A few dressed operators in place of all of T1 and T2: three empty orbitals and two lone pairs of the molecule C=BC with its C1–B bond stretched to 3.60 Å

The molecule C₂H₅B (SMILES C=BC, with its heavy atoms numbered from the left), with its C1–B bond stretched from 1.38 to 3.60 Å. Its heavy atoms lie in the xy plane. We keep 4 electrons in 5 localized RHF/cc-pVDZ orbitals, and freeze the other 18. Filled in the mean field: 1 = sp(B), 2 = pz(C1). Empty: 3 = p(B), 4 = pz(B), 5 = p(C1).

H = Σ h_pq E_pq + ½ Σ (pq|rs)(E_pq E_rs − δ_qr E_ps), where E_pq = a_p†a_q + b_p†b_q, and a and b annihilate up and down electrons. Our bounds are for this finite model, defined by these rounded integrals, with h_pq = h_qp, (pq|rs) = (qp|rs) = (rs|pq) and all others zero. All energies are in millihartree.
h11 = −1210, h22 = −1155, h33 = −935, h44 = −936, h55 = −1240, h15 = 26, h24 = 4
(11|11) = 490, (11|22) = 170, (11|33) = 435, (11|44) = 435, (11|55) = 200, (22|22) = 531, (22|33) = 141, (22|44) = 142, (22|55) = 513, (33|33) = 483, (33|44) = 434, (33|55) = 163, (44|44) = 483, (44|55) = 163, (55|55) = 636
(12|12) = 1, (13|13) = 76, (14|14) = 76, (15|15) = 12, (24|24) = 1, (25|25) = 32, (34|34) = 25, (35|35) = 1, (45|45) = 1
(11|15) = 41, (11|24) = 6, (22|15) = −35, (22|24) = −13, (33|15) = 39, (33|24) = 6, (44|15) = 39, (44|24) = 7, (55|15) = −45, (55|24) = −11
(12|14) = 3, (12|25) = −4, (13|35) = 10, (14|25) = −2, (14|45) = 10, (15|24) = 2, (25|45) = −1

Can we bound the energy E of the lowest singlet to within 0.15 with a few well-chosen sums of cubic operators? The variational 2-RDM (two-electron reduced density matrix) lower bound, or bootstrap, is a semidefinite program. Its unknowns are the one- and two-body moments (expectation values), and it minimizes ⟨H⟩ under conditions that the true state meets. The moments that it finds, the minimizer, need not be those of any state. They can be taken real, and averaged over spin rotations and the changes of orbitals' signs that leave H unchanged. We start with the sum rules ⟨N⟩ = 4, ⟨E_pq N⟩ = 4⟨E_pq⟩ and ⟨S²⟩ = 0, and with ⟨O†O⟩ ≥ 0 for every O that removes two electrons (the P condition), adds two (Q) or moves one (G). The three-index conditions T1 and T2 are large, so we impose them only on a few chosen operators, such as eigenvectors of their matrices at the current minimizer. Each can give a separate inequality, or a row of a small matrix, which covers their combinations too. At each step we try further conditions, shortlist them by their results, and from that list keep the cheapest that meets the target, or else the cheapest that gains at least two thirds as much as the best.

For orbital 1, say, α1 = a1†a1, β1 = b1†b1, α1′ = 1 − α1, n1 = E11, m1 = 2 − n1, q1 = n1 − 1, S1 is its spin, and z1, s1 and d1 project on zero, single and double occupation. A configuration lists the number of electrons in each orbital. The upper bound comes from a trial state, here the lowest singlet eigenvector, at −3078.915. Its main configurations, with their weights rounded down, are 21001 94.6%, 01021 2.5%, 01201 2.5%, 11020 0.09%, 11200 0.09%, 11002 0.03%. Numbers are computed in floating point unless they are called proved. Proved bounds are rounded outwards. Unproved energies and gains can be off by 1 in their last digit, as we round them so that they add up. Working uses the printed numbers, an expectation value given without working uses the unrounded moments, and a 0 may be a small number rounded.

Step 1. P, Q and G give −3080.549, which leaves a gap of 1.634. We show a few of the moments, rounded, in units of 10⁻⁴. We mostly pick ones that differ a lot from the trial state's, or that a test below depends on.
moment | meaning | trial state | minimizer
q5 | excess electrons in p(C1) | −14 | −478
s2 | pz(C1) singly occupied | 9996 | 9099
s5 | p(C1) singly occupied | 9974 | 9158
m1q2 | holes in sp(B) times excess electrons in pz(C1) | 0 | −1118
m1q5 | holes in sp(B) times excess electrons in p(C1) | −14 | 1000
E51 | an electron from sp(B) to p(C1) | 87 | −155
E52² | a pair from pz(C1) to p(C1) | 2 | −665
Against the trial state, the minimizer changes the terms of H that move no electrons by +6.14. Among the others, it saves most on moving an electron from sp(B) to p(C1) (−2.82), then a pair from pz(C1) to p(C1) (−2.13), then a pair from sp(B) to p(B) (−1.48).

Erdahl's T1 condition is ⟨O†O + OO†⟩ ≥ 0 for any sum O of products of three annihilators. The three-body terms cancel. T2 is like T1, but for products of a creator followed by two annihilators.
We count one eigenvector for each spin multiplet, and mark the quartets with a star. T1's lowest eigenvalues are −414, −149, −129, −75, −51, −34. T2's lowest eigenvalues are −470, −389, −380*, −320, −274, −266. The lowest eigenvector of T2 begins 0.59 a1†b2a2 − 0.35 b2†b2b1 − 0.34 a2†a2b1 − 0.32 a1†b1a1 − 0.24 b3†b3b1 − 0.24 a3†a3b1. These terms carry 80% of its weight, and on their own give ⟨O†O + OO†⟩ = −45.

To find the numbered tests, we scan thousands of simple three-index inequalities at the minimizer, and pick a few that it breaks, favouring short ones with a large estimated gain.

(1) This tests the amplitude for moving a pair from pz(C1) to p(C1) with the T2 operators u = E12a2 and v = E15a5, writing (u,v) for ⟨u†v + vu†⟩.
(u,u) = ⟨½ − ½ q2 − ½ s2 + ½ m1q2⟩ = 5000 − ½(336) − ½(9099) + ½(−1118) = −276.5, which is already impossible
(v,v) = ⟨½ − ½ q5 − ½ s5 + ½ m1q5⟩ = 5000 − ½(−478) − ½(9158) + ½(1000) = 1160
(u,v) = ⟨½ E52²⟩ = ½(−665) = −332.5
For O = 3u + v, (O,O) = 9(−276.5) + 1160 + 6(−332.5) = −3323.5, which is impossible. The trial state gives 40.

T2′ extends T2 by letting each of its two squares add its own single annihilators, on any of the same orbitals, to O. Three sets in braces give the orbitals for each of O's three factors. Eigenvectors halfway to the trial state are taken at the mean of its moments and the minimizer's. Hastings's perturbative operators are [T, a_p] for empty p and [T†, a_p] for filled p, where T = ½ Σ (pi|qj) E_pi E_qj/(ε_i + ε_j − ε_p − ε_q), over filled i, j and empty p, q, has the double excitations of first-order perturbation theory, and ε is the diagonal of the Fock matrix.
A condition's cost is its number of Lagrange multipliers: one for an equation or inequality, and r(r + 1)/2 for each spin block with r rows, which makes 1000 for P, Q and G. Its gain is the rise in the bound when we add it and solve again.
To search for good orbitals for a type of condition, we estimate the gains of many choices, solve with up to three of the most promising, and list the best. Other candidates may just take the orbitals of a numbered test. In all we solve with 14 conditions, and list 12.
condition | cost | gain
lowest T1 eigenvector | 1 | 0.291
lowest T2 eigenvector | 1 | 0.295
(1) with any coefficients | 3 | 0.330
4 lowest T1 eigenvectors as separate inequalities | 4 | 0.522
4 lowest T2 eigenvectors as separate inequalities | 4 | 0.295
4 lowest T2 eigenvectors as one matrix | 7 | 0.302
4 lowest T1 eigenvectors as one matrix | 10 | 0.571
4 lowest T1 eigenvectors halfway to the trial state as one matrix | 10 | 0.574
T2 on {1,2}†{1}{5} | 13 | 0.128
8 lowest T2 eigenvectors as one matrix | 24 | 0.309
T2′ on the commutators [H, a_p] | 120 | 0.548
T2′ on the perturbative operators | 120 | 0.000
We keep the 4 lowest T1 eigenvectors as separate inequalities, and the gap falls to 1.112.

Step 2.
moment | meaning | trial state | minimizer
q2 | excess electrons in pz(C1) | −1 | 1137
s2 | pz(C1) singly occupied | 9996 | 7260
s5 | p(C1) singly occupied | 9974 | 7063
E51 | an electron from sp(B) to p(C1) | 87 | −231
E52² | a pair from pz(C1) to p(C1) | 2 | −2474

T1's lowest eigenvalues are −239, −171, −116, −105, −79, −49. T2's lowest eigenvalues are −386, −277, −271, −215*, −212, −210*. The lowest eigenvector of T2 begins 0.76 a1†b2a2 − 0.30 a1†b1a1 + 0.27 a1†b5a5 − 0.25 b2†b2b1 − 0.21 a2†a2b1. These terms carry 85% of its weight, and on their own give ⟨O†O + OO†⟩ = −140.

(2) This tests the amplitude for moving a pair from pz(C1) to p(C1) with the T2 operators u = b1†a2b2 and v = b1†a5b5.
(u,u) = ⟨β1′α2β2 + β1α2′β2′⟩ = ⟨½ − ½ q2 − ½ s2 + ½ m1q2⟩ = 5000 − ½(1137) − ½(7260) + ½(−866) = 368.5
(v,v) = ⟨β1′α5β5 + β1α5′β5′⟩ = ⟨½ − ½ q5 − ½ s5 + ½ m1q5⟩ = 5000 − ½(−1305) − ½(7063) + ½(745) = 2493.5
(u,v) = ⟨a5†b5†b2a2⟩ = ⟨½ E52²⟩ = ½(−2474) = −1237
For O = 2u + v, (O,O) = 4(368.5) + 2493.5 + 4(−1237) = −980.5, which is impossible. The trial state gives 26.5.

We solve with 12 conditions, and list 10.
condition | cost | gain
(2) with any coefficients | 3 | 0.181
4 lowest T1 eigenvectors as separate inequalities | 4 | 0.236
4 lowest T2 eigenvectors as separate inequalities | 4 | 0.218
4 lowest T2 eigenvectors as one matrix | 7 | 0.323
4 lowest T2 eigenvectors halfway to the trial state as one matrix | 7 | 0.360
8 lowest T2 eigenvectors as separate inequalities | 8 | 0.247
4 lowest T1 eigenvectors as one matrix | 10 | 0.289
4 lowest T1 eigenvectors halfway to the trial state as one matrix | 10 | 0.395
4 lowest T1 eigenvectors in one matrix with those kept | 36 | 0.326
T2 on {1,4}†{2,5}{2,5} | 39 | 0.241
We keep the 4 lowest T2 eigenvectors halfway to the trial state as one matrix, and the gap falls to 0.752.

Step 3.
moment | meaning | trial state | minimizer
s2 | pz(C1) singly occupied | 9996 | 7990
s5 | p(C1) singly occupied | 9974 | 8130
S2·S5 | spin correlation of pz(C1) and p(C1) | −7480 | −5695
E51 | an electron from sp(B) to p(C1) | 87 | −210
E52² | a pair from pz(C1) to p(C1) | 2 | −1652

T1's lowest eigenvalues are −188, −125, −79, −58, −42, −41. T2's lowest eigenvalues are −248, −211, −195*, −159*, −138, −137*. The lowest eigenvector of T2 begins 0.75 a1†b2a2 + 0.28 a1†b5a5 + 0.28 a2†b5a2 + 0.25 b2†b5b2 − 0.25 a1†b5a1. These terms carry 84% of its weight, and on their own give ⟨O†O + OO†⟩ = −65.

(3) This tests the amplitude for moving a pair from pz(C1) to p(C1) with the T2 operators u = b2†a1a5, v = b5†a1a2 and w = b5†a2a5.
(u,u) = ⟨α1β2′α5 + α1′β2α5′⟩ = ⟨¼ − ¼ q2 + ¼ q5 + ¼ m1q2 − ¼ m1q5 − ¼ q2q5 + ⅓ S1·S2 + ⅓ S1·S5 + ⅓ S2·S5⟩ = 369
(v,v) = ⟨α1α2β5′ + α1′α2′β5⟩ = ⟨¼ + ¼ q2 − ¼ q5 − ¼ m1q2 + ¼ m1q5 − ¼ q2q5 + ⅓ S1·S2 + ⅓ S1·S5 + ⅓ S2·S5⟩ = 1600
(w,w) = ⟨α2α5β5′ + α2′α5′β5⟩ = ⟨½ s5 + ⅔ S2·S5⟩ = 269
(u,v) = ⟨−a5†b5†b2a2⟩ = ⟨−½ E52²⟩ = 826
(u,w) = ⟨−a2†b2†b5a1⟩ = ⟨−½ E21E25⟩ = −189
(v,w) = ⟨−a5†a1α2 + a5†a1β5⟩ = ⟨−⅙ E51 + ½ E51n5 − ⅙ E51q2 + ⅙ E21E52⟩ = −1
For O = 2u − v + w, (O,O) = 4(369) + 1600 + 269 − 4(826) + 4(−189) − 2(−1) = −713, which is impossible. The trial state gives 15.9.

We solve with 12 conditions, and list 10.
condition | cost | gain
(3) alone | 1 | 0.069
4 lowest T1 eigenvectors as separate inequalities | 4 | 0.084
4 lowest T2 eigenvectors as separate inequalities | 4 | 0.168
4 lowest T2 eigenvectors as one matrix | 6 | 0.168
8 lowest T1 eigenvectors as separate inequalities | 8 | 0.156
8 lowest T2 eigenvectors as separate inequalities | 8 | 0.192
4 lowest T1 eigenvectors as one matrix | 10 | 0.086
4 lowest T2 eigenvectors in one matrix with those kept | 21 | 0.187
4 lowest T1 eigenvectors in one matrix with those kept | 36 | 0.131
T1 on {3}{1,4,5}{1,4,5} | 51 | 0.175
We keep the 4 lowest T2 eigenvectors as separate inequalities, and the gap falls to 0.584.

Step 4.
moment | meaning | trial state | minimizer
d3 | p(B) doubly occupied | 266 | 277
s2 | pz(C1) singly occupied | 9996 | 8966
s5 | p(C1) singly occupied | 9974 | 9008
S3·S4 | spin correlation of p(B) and pz(B) | 0 | 18
E52² | a pair from pz(C1) to p(C1) | 2 | −844
Against the trial state, the minimizer changes the terms of H that move no electrons by +4.20. Among the others, it saves most on moving a pair from pz(C1) to p(C1) (−2.71), then an electron from sp(B) to p(C1) (−0.98).

T1's lowest eigenvalues are −81, −52, −41, −37, −27, −18. T2's lowest eigenvalues are −137, −102*, −92, −92, −89, −84. The lowest eigenvector of T2 begins 0.71 a4†b5a5 + 0.39 a4†b4a2 − 0.28 a4†a4b2 − 0.21 a4†b4a4 − 0.15 a2†b5a5. These terms carry 80% of its weight, and on their own give ⟨O†O + OO†⟩ = −5.

(4) This tests the spins and occupations of p(B) and pz(B) with the T2 operators u = E34a3 and v = n3a4.
(u,u) = ⟨n3 − d3 − 2 S3·S4⟩ = 561 − 277 − 2(18) = 248
(v,v) = ⟨n3 + 2 d3⟩ = 561 + 2(277) = 1115
(u,v) = ⟨−½ n3 − d3⟩ = −½(561) − 277 = −557.5
For O = 2u + v, (O,O) = 4(248) + 1115 + 4(−557.5) = −123, which is impossible. The trial state gives 0.

We solve with 12 conditions, and list 10.
condition | cost | gain
lowest T1 eigenvector | 1 | 0.011
lowest T2 eigenvector | 1 | 0.009
4 lowest T1 eigenvectors as separate inequalities | 4 | 0.046
4 lowest T2 eigenvectors as separate inequalities | 4 | 0.022
T2 on {3}†{3}{4} | 4 | 0.011
4 lowest T2 eigenvectors as one matrix | 7 | 0.025
4 lowest T1 eigenvectors as one matrix | 10 | 0.046
T1 on {3}{1,4}{1,4} | 11 | 0.074
4 lowest T1 eigenvectors in one matrix with those kept | 36 | 0.068
4 lowest T2 eigenvectors in one matrix with those kept | 46 | 0.060
We keep T1 on {3}{1,4}{1,4}, and the gap falls to 0.510.

Step 5.
moment | meaning | trial state | minimizer
s2 | pz(C1) singly occupied | 9996 | 9570
s5 | p(C1) singly occupied | 9974 | 9552
m1n4 | holes in sp(B) times electrons in pz(B) | 1052 | 1154
E51 | an electron from sp(B) to p(C1) | 87 | −17
E31² | a pair from sp(B) to p(B) | −3112 | −3152

T1's lowest eigenvalues are −86, −80, −30, −20, −15, −14. T2's lowest eigenvalues are −137*, −120, −119, −109, −103*, −87. The lowest eigenvector of T2 begins 0.79 a4†b4b2 + 0.36 a5†b4b1 + 0.35 a1†b2b1 − 0.29 a5†b5b2 − 0.14 a3†b3b2. These terms carry 98% of its weight, and on their own give ⟨O†O + OO†⟩ = −127.

(5) This tests the amplitude for moving a pair from sp(B) to p(B) with the T1 operators u = a1b1a4, v = a3b3a4 and w = a4a5b5.
(u,u) = ⟨α1β1α4 + α1′β1′α4′⟩ = ⟨½ n4 + z1 − ½ m1n4⟩ = ½(628) + 510 − ½(1154) = 247
(v,v) = ⟨α3β3α4 + α3′β3′α4′⟩ = ⟨1 − n3 − ½ n4 + d3 + ½ n3n4⟩ = 10000 − 640 − ½(628) + 273 + ½(50) = 9344
(w,w) = ⟨α4α5β5 + α4′α5′β5′⟩ = ⟨½ − ½ q5 − ½ s5 + ½ n4q5⟩ = 5000 − ½(−214) − ½(9552) + ½(138) = 400
(u,v) = ⟨a3†b3†b1a1⟩ = ⟨½ E31²⟩ = ½(−3152) = −1576
(u,w) = ⟨a5†b5†b1a1⟩ = ⟨½ E51²⟩ = ½(−78) = −39
(v,w) = ⟨a3†b3†b5a5⟩ = ⟨½ E35²⟩ = ½(0) = 0
For O = 12u + 2v + w, (O,O) = 144(247) + 4(9344) + 400 + 48(−1576) + 24(−39) + 4(0) = −3240, which is impossible. The trial state gives 72.

We solve with 11 conditions, and list 10.
condition | cost | gain
lowest T1 eigenvector | 1 | 0.007
4 lowest T1 eigenvectors as separate inequalities | 4 | 0.060
4 lowest T2 eigenvectors as separate inequalities | 4 | 0.013
(5) with any coefficients | 6 | 0.035
4 lowest T2 eigenvectors as one matrix | 7 | 0.013
8 lowest T2 eigenvectors as separate inequalities | 8 | 0.025
4 lowest T1 eigenvectors as one matrix | 10 | 0.066
4 lowest T1 eigenvectors in one matrix with those kept | 36 | 0.115
T2 on {4}†{2,5}{2,4,5} | 42 | 0.013
4 lowest T2 eigenvectors in one matrix with those kept | 46 | 0.045
We keep the 4 lowest T1 eigenvectors in one matrix with those kept, and the gap falls to 0.395.

Step 6.
moment | meaning | trial state | minimizer
s5 | p(C1) singly occupied | 9974 | 9773
S1·S5 | spin correlation of sp(B) and p(C1) | 0 | −75
S2·S4 | spin correlation of pz(C1) and pz(B) | 0 | −91
E51 | an electron from sp(B) to p(C1) | 87 | 18
E52² | a pair from pz(C1) to p(C1) | 2 | −102

T1's lowest eigenvalues are −29, −11, −7.0, −4.6, −3.7, −2.4. T2's lowest eigenvalues are −46*, −37*, −36, −34, −28, −24. The lowest eigenvector of T2 begins 0.65 a4†b4b2 − 0.57 a5†b5b2 − 0.29 a1†b5b2 + 0.25 a5†b2b1 + 0.19 a1†b2b1. These terms carry 93% of its weight, and on their own give ⟨O†O + OO†⟩ = −33.

(6) This tests the amplitude for moving an electron from sp(B) to p(C1) with the T2 operators u = b1†a1a2, v = b5†a2a5 and w = b1†a2a5.
(u,u) = ⟨α1β1′α2 + α1′β1α2′⟩ = ⟨½ m1 − z1 + ⅔ S1·S2⟩ = 49
(v,v) = ⟨α2α5β5′ + α2′α5′β5⟩ = ⟨½ s5 + ⅔ S2·S5⟩ = 40
(w,w) = ⟨β1′α2α5 + β1α2′α5′⟩ = ⟨¼ − ¼ q2 − ¼ q5 + ¼ m1q2 + ¼ m1q5 + ¼ q2q5 + ⅓ S1·S2 + ⅓ S1·S5 + ⅓ S2·S5⟩ = 26
(u,v) = ⟨a1†b5†b1a5⟩ = ⟨−⅔ S1·S5⟩ = 50
(u,w) = ⟨a5†a1 − a5†a1β1′ − a5†a1α2⟩ = ⟨⅓ E51 − ½ E51m1 − ⅙ E51q2 + ⅙ E21E52⟩ = −10
(v,w) = ⟨b5†b1 − b5†b1α2 − b5†b1α5⟩ = ⟨⅙ E51 − ½ E51n5 − ⅓ E51q2 − ⅙ E21E52⟩ = −32
For O = 2u − 2v − w, (O,O) = 4(49) + 4(40) + 26 − 8(50) − 4(−10) + 4(−32) = −106, which is impossible. The trial state gives 8.

We solve with 11 conditions, and list 10.
condition | cost | gain
(6) alone | 1 | 0.024
4 lowest T1 eigenvectors as separate inequalities | 4 | 0.044
4 lowest T2 eigenvectors as separate inequalities | 4 | 0.102
4 lowest T2 eigenvectors as one matrix | 6 | 0.107
8 lowest T2 eigenvectors as separate inequalities | 8 | 0.110
4 lowest T1 eigenvectors as one matrix | 10 | 0.044
T2 on {4}†{2}{1,5} | 13 | 0.012
8 lowest T1 eigenvectors as one matrix | 36 | 0.069
4 lowest T2 eigenvectors in one matrix with those kept | 43 | 0.152
4 lowest T1 eigenvectors in one matrix with those kept | 78 | 0.073
We keep the 4 lowest T2 eigenvectors as separate inequalities, and the gap falls to 0.293.

We stop here, at our limit of six steps.

These six additions cost 66, and fall short of the target. Leaving out each addition in turn would lose 0.000, 0.000, 0.000, 0.145, 0.208 and 0.102. For comparison, P, Q and G would leave 0.295 with all of T1 at a cost of 875, or 0.032 with all of T2′ at a cost of 10455.

For the conditions that we kept, the Lagrange multipliers write H as a constant plus terms with nonnegative expectation values (a sum-of-squares certificate, too long to print). Rounding them and the trial state, checking in exact arithmetic and rounding the result outwards proves −3079.209 ≤ E ≤ −3078.915.
Evaluating the certificate in the trial state shows where the remaining gap is, rounded so as to add up: 0.021 in P, 0.134 in G, 0.042 in T1 on {3}{1,4}{1,4}, 0.074 in step 5's addition and 0.022 in step 6's addition. The other conditions have under 0.001 each.